Moment hierarchy for the spin-1/2 XY model on the square-octagon lattice with the diameters of its octagons, J = (1, 1, 1)

Spins 1/2 with Pauli matrices X, Y, Z sit on the infinite square-octagon lattice with the diameters of its octagons. Its 2D cell has four sites (A1 to A4), and A4(0,−1) is A4 shifted by (0,−1) cells. Each cell's ten bonds form three symmetry classes:
class 1, J₁ = 1: A1–A2, A1–A3, A2–A4, A3–A4 (making squares)
class 2, J₂ = 1: A1–A4(0,−1), A2–A3(1,0) (making dimers)
class 3, J₃ = 1: A1–A4(1,−1), A1–A4(−1,−1), A2–A3(1,1), A2–A3(1,−1) (diameters, making chains)
H = Σ J (XᵢXⱼ + YᵢYⱼ) counts each bond once. Bound the ground-state energy per site, e.

Bounds and proved ranges are rounded outwards (lower ends down, upper ends up). Gaps and percentages come from the printed numbers.

Let t₁, t₂, t₃ be the means of ⟨XX + YY⟩ over each class. Then e = t₁ + 0.5 t₂ + t₃. Averaged over spin rotations about z, a bond has ⟨XX⟩ = ⟨YY⟩ = t/2. Squares give a first bound. Products are symmetrized, so that anticommuting strings cancel, and a string outside H is bounded by ±1.
Call A1 site 0 and A2, A3, A4(0,−1), A4(1,−1), A4(−1,−1) sites 1 to 5, with T₁ = X₀X₁+X₀X₂+Y₀Y₁+Y₀Y₂, T₂ = X₀X₃+Y₀Y₃ and T₃ = X₀X₄+X₀X₅+Y₀Y₄+Y₀Y₅. For V = 7.7 + T₁ + T₂ + T₃,
  0 ≤ V² = 59.29 + 15.4 T₁ + 15.4 T₂ + 15.4 T₃ + T₁² + 2T₁T₂ + 2T₁T₃ + T₂² + 2T₂T₃ + T₃².
On average T₁ = 2t₁, T₂ = t₂, T₃ = 2t₃, T₁² ≤ 12, T₁T₂ ≤ 4, T₁T₃ ≤ 8, T₂² ≤ 4, T₂T₃ ≤ 4 and T₃² ≤ 12, so 30.8 t₁ + 15.4 t₂ + 30.8 t₃ ≥ −119.29.
Multiplying by 0.03247 gives e ≥ −3.87335 + R, with the remainder R = −0.00008 t₁ − 0.00004 t₂ − 0.00008 t₃ (rounded away from zero). Since t₁ ≤ 2, t₂ ≤ 2 and t₃ ≤ 2, R ≥ −0.0004. So e ≥ −3.8738.

Any state bounds e from above. These repeat a unit along the given cell vectors, perhaps with commuting or disjoint gates on top, so that interval arithmetic can evaluate them on the infinite lattice.
optimized unit | repeated by | e ≤
16 unentangled spins | (2,0) (0,2) | −2.1180
16 spins with 40 commuting gates exp(−iθSᶻSᶻ), one a bond, in local axes | (2,0) (0,2) | −2.2566
one 16-site cluster | (2,0) (0,2) | −2.2048
one 16-site cluster joined by four 4-site gates | (2,0) (0,2) | −2.2607

The matrix ⟨P†Q⟩ over any list of operators is positive semidefinite in every state. A ground state averaged over symmetries keeps its energy, so entries can be equated under translations and 8 point operations, and many vanish or coincide by spin symmetries and time reversal. Optimizing over the remaining entries, or moments, is a semidefinite program, whose dual certificate is verified in interval arithmetic. The list is centred on A1, with 1 included, and reach is the sum of an operator's sites' distances from the centre, in bonds. For example, with A1, A2, A4(0,−1), A4(1,−1) as sites 0 to 3, the matrix's real part includes
P \ Q | X₀ | X₁ | X₂ | iZ₀Y₂ | iZ₀Y₃
X₀ | 1 | (1/2)t₁ | (1/2)t₂ | (1/2)t₂ | (1/2)t₃
X₁ | (1/2)t₁ | 1 | ⟨X₁X₂⟩ | 0 | 0
X₂ | (1/2)t₂ | ⟨X₁X₂⟩ | 1 | −⟨Z₀Z₂⟩ | 0
iZ₀Y₂ | (1/2)t₂ | 0 | −⟨Z₀Z₂⟩ | 1 | ⟨Y₂Y₃⟩
iZ₀Y₃ | (1/2)t₃ | 0 | 0 | ⟨Y₂Y₃⟩ | 1

rung | operators added (how many) | moments | e ≥ | relative gap to −2.2607 | uncertified t₁, t₂, t₃ | seconds
1 | X, Y, Z to reach 1 (18); H's own bond strings to reach 1 (10) | 18 | −3.5356 | 56% | −1.41, −1.41, −1.41 | <0.1
2 | X, Y, Z to reach 2 (63); H's own bond strings to reach 3 (50) | 222 | −3.0253 | 34% | −1.26, −0.76, −1.39 | 0.1
3 | other Pauli strings on bonds to reach 1 (35) | 262 | −2.5355 | 12% | −1.05, −0.64, −1.16 | 0.1
4 | products of spins two steps apart to reach 2 (225) | 1305 | −2.4554 | 8.6% | −1.02, −0.58, −1.15 | 1
5 | three-spin products to reach 2 (270) | 1305 | −2.4290 | 7.4% | −1.02, −0.54, −1.14 | 2
6 | H's own bond strings to reach 6 (180); other Pauli strings on bonds to reach 3 (175); three-spin products to reach 3 (810) | 4434 | −2.3803 | 5.3% | −1.02, −0.45, −1.14 | 37
Three-spin products live on connected triples.

Starting from rung 5's −2.4290, each group of operators is either dropped or extended by one shell, and the extensions' gains were used to choose rung 6:
operators | e ≥ if dropped | next reach (how many) | moments | e ≥ if extended
X, Y, Z | −2.4290 | 3 (159) | 2926 | −2.4025
H's own bond strings | −2.4320 | 4 (62) | 1402 | −2.4213
other Pauli strings on bonds | −2.4336 | 3 (175) | 2689 | −2.4034
products of spins two steps apart | −2.4934 | 3 (333) | 2177 | −2.4106
three-spin products | −2.4554 | 3 (810) | 2689 | −2.3883
Dropping products of spins two steps apart costs most, 0.0644 or 38% of that rung's gap. Of the extensions that were run, that of three-spin products gains most, 0.0407 or 24% of that rung's gap. Adding other Pauli strings on bonds gained 0.4898 at first, but only 0.0046 of that is lost by dropping them now.

Rung 6 raises the −3.8738 worked out above to −2.3803, with a separate certificate that isn't printed. So −2.3803 ≤ e ≤ −2.2607, which is 0.1427 to 0.2623 below the unentangled state's −2.1180. Diagonalizing 16 sites with periods (2,−2) (1,1) gives an uncertified −1.8492, which the upper bound rules out for the infinite lattice. Minimizing and maximizing a mean under rung 5 and e ≤ −2.2607 bounds it too.
symmetry-averaged mean | rung 6, uncertified | best trial state | proved range
t₁ | −1.016 | −0.978 | −1.288 to −0.532
t₂ | −0.451 | −0.401 | −1.152 to 0.042
t₃ | −1.138 | −1.082 | −1.306 to −0.763
XX on A1–A4 (2 steps) | 0.478 | not run | 0.016 to 0.665
XX on A1–A2(−1,0) (2 steps) | 0.011 | not run | −0.084 to 0.143
XX on A1–A1(0,1) (3 steps) | −0.204 | not run | −0.723 to 0.483
XX on A1–A4(1,0) (3 steps) | 0.186 | not run | not run
XX on A1–A4(0,−2) (4 steps) | 0.519 | not run | not run

At other values of J₃, rung 5 and a state with commuting gates, its repeating unit and angles chosen afresh for each row, give these bounds, beside the rung's uncertified means:
J₃ | e ≥ | e ≤ | relative gap | t₁ | t₂ | t₃ | XX on A1–A4
0.25 | −1.7049 | −1.4901 | 14% | −1.22 | −0.77 | −0.40 | 0.46
0.5 | −1.8947 | −1.7319 | 9.4% | −1.14 | −0.57 | −0.95 | 0.47
0.75 | −2.1507 | −1.9891 | 8.1% | −1.07 | −0.54 | −1.08 | 0.47
1.25 | −2.7198 | −2.5313 | 7.4% | −0.97 | −0.54 | −1.18 | 0.47
1.5 | −3.0186 | −2.8112 | 7.4% | −0.94 | −0.54 | −1.21 | 0.46
2 | −3.6315 | −3.3819 | 7.4% | −0.88 | −0.54 | −1.24 | 0.45